The size of the ground state of a sum of two powers, from energies alone

In the continuum in three dimensions, H = −∇² + V(r) (ħ = 1, mass ½), with V(r) = r − 15/r. Without its wavefunction, bound the ground state's kinetic energy ⟨T⟩, ⟨r²⟩, ⟨1/r⟩, the density at the origin, and the polarizability α, defined by the second-order shift −½αF² under a potential Fz. Each gap is relative to the middle of its interval.

Bounds are rounded outwards (lower ones down, upper ones up), and the least transition energy Δ is rounded down. Gaps and other percentages come from the printed numbers.

Validated node counts give −56.05024 < E < −56.05023 for the ground state, and put the lowest p level above −13.40479. So every dipole transition costs at least Δ = 42.6454. The Thomas–Reiche–Kuhn sum Σ(Eₙ − E)|⟨n|z|0⟩|² = 1 then gives ⟨r²⟩ ≤ 3/Δ ≤ 0.070348 and ⟨T⟩ ≥ 3Δ/4 ≥ 31.984 (Bertlmann–Martin).

For any f, the ground-state energy E(δ) of H + δf is concave in δ, with slope ⟨f⟩ at 0. So ⟨f⟩ lies between (E(δ) − E)/δ and (E − E(−δ))/δ, which need only lower bounds on E(±δ) and the upper bound on E. A numerical wavefunction was used to choose the size of δ, but any δ gives valid bounds.

For f = T, which changes the mass:
δ | E(δ) above | lower | E(−δ) above | upper | gap
0.1 | −50.92 | 51 | −62.33 | 63 | 21%
0.02 | −54.9434 | 55.3 | −57.2022 | 57.6 | 4.1%
0.004 | −55.82534 | 56.22 | −56.27694 | 56.68 | 0.81%

For f = r², H − δf is unbounded below, which gives no upper bound:
δ | E(δ) above | lower
100 | −51.33212 | 0.0471
20 | −55.02078 | 0.0514
4 | −55.83941 | 0.05270

For f = 1/r:
δ | E(δ) above | lower | E(−δ) above | upper | gap
1 | −48.787 | 7.26 | −63.813 | 7.77 | 6.8%
0.2 | −54.55755 | 7.463 | −57.56286 | 7.564 | 1.3%
0.04 | −55.75011 | 7.503 | −56.35117 | 7.524 | 0.28%

For f = V′ = 15/r² + 1:
δ | E(δ) above | lower | E(−δ) above | upper | gap
0.002 | −52.8971 | 1576 | −59.7139 | 1832 | 15%
0.0004 | −55.38281 | 1668 | −56.73794 | 1720 | 3.1%
0.00008 | −55.91517 | 1688 | −56.18613 | 1699 | 0.65%

From ⟨T⟩ ≤ 56.68, Heisenberg's inequality gives ⟨r²⟩ ≥ 2.25/⟨T⟩ ≥ 0.039696, and its Coulomb version gives ⟨1/r⟩ ≤ √⟨T⟩ ≤ 7.5287. The first is exact for a Gaussian and the second for an exponential. At the uncertified true values, ⟨T⟩ ≈ 56.449, ⟨r²⟩ ≈ 0.053052 and ⟨1/r⟩ ≈ 7.5133, these two inequalities miss by 25% and at most 0.02%, while the sum rule misses ⟨r²⟩ by 33% and ⟨T⟩ by 43%.

Altogether 0.0527 ≤ ⟨r²⟩ ≤ 0.070348. Since α = 2Σ|⟨n|z|0⟩|²/(Eₙ − E), Cauchy–Schwarz with the sum rule gives α ≥ ⟨r²⟩²/4.5 ≥ 0.00061 (Kirkwood), and replacing each denominator by Δ gives α ≤ 2⟨r²⟩/(3Δ) ≤ 0.00110. By Schwinger's identity, |ψ(0)|² = ⟨V′⟩/(4π) is between 134.32 and 135.21.

The same steps for other parameters, each with its own small δ:
- V = r − 0.2/r has Δ = 1.0905 and 0.8178 ≤ ⟨T⟩ ≤ 0.8402, so 2.677 ≤ ⟨r²⟩ ≤ 2.752, which miss the uncertified 2.7262 by 1.8% and 0.95%. Concavity gives ⟨r²⟩ ≥ 2.719, so 1.64 ≤ α ≤ 1.69.
- V = r − 1/r has Δ = 1.4277 and 1.070 ≤ ⟨T⟩ ≤ 1.174, so 1.916 ≤ ⟨r²⟩ ≤ 2.102, which miss the uncertified 2.0367 by 5.9% and 3.2%. Concavity gives ⟨r²⟩ ≥ 2.032, so 0.917 ≤ α ≤ 0.982.
- V = r − 4/r has Δ = 4.162 and 3.121 ≤ ⟨T⟩ ≤ 4.668, so 0.4820 ≤ ⟨r²⟩ ≤ 0.7209, which miss the uncertified 0.60740 by 21% and 19%. Concavity gives ⟨r²⟩ ≥ 0.6034, so 0.0809 ≤ α ≤ 0.116.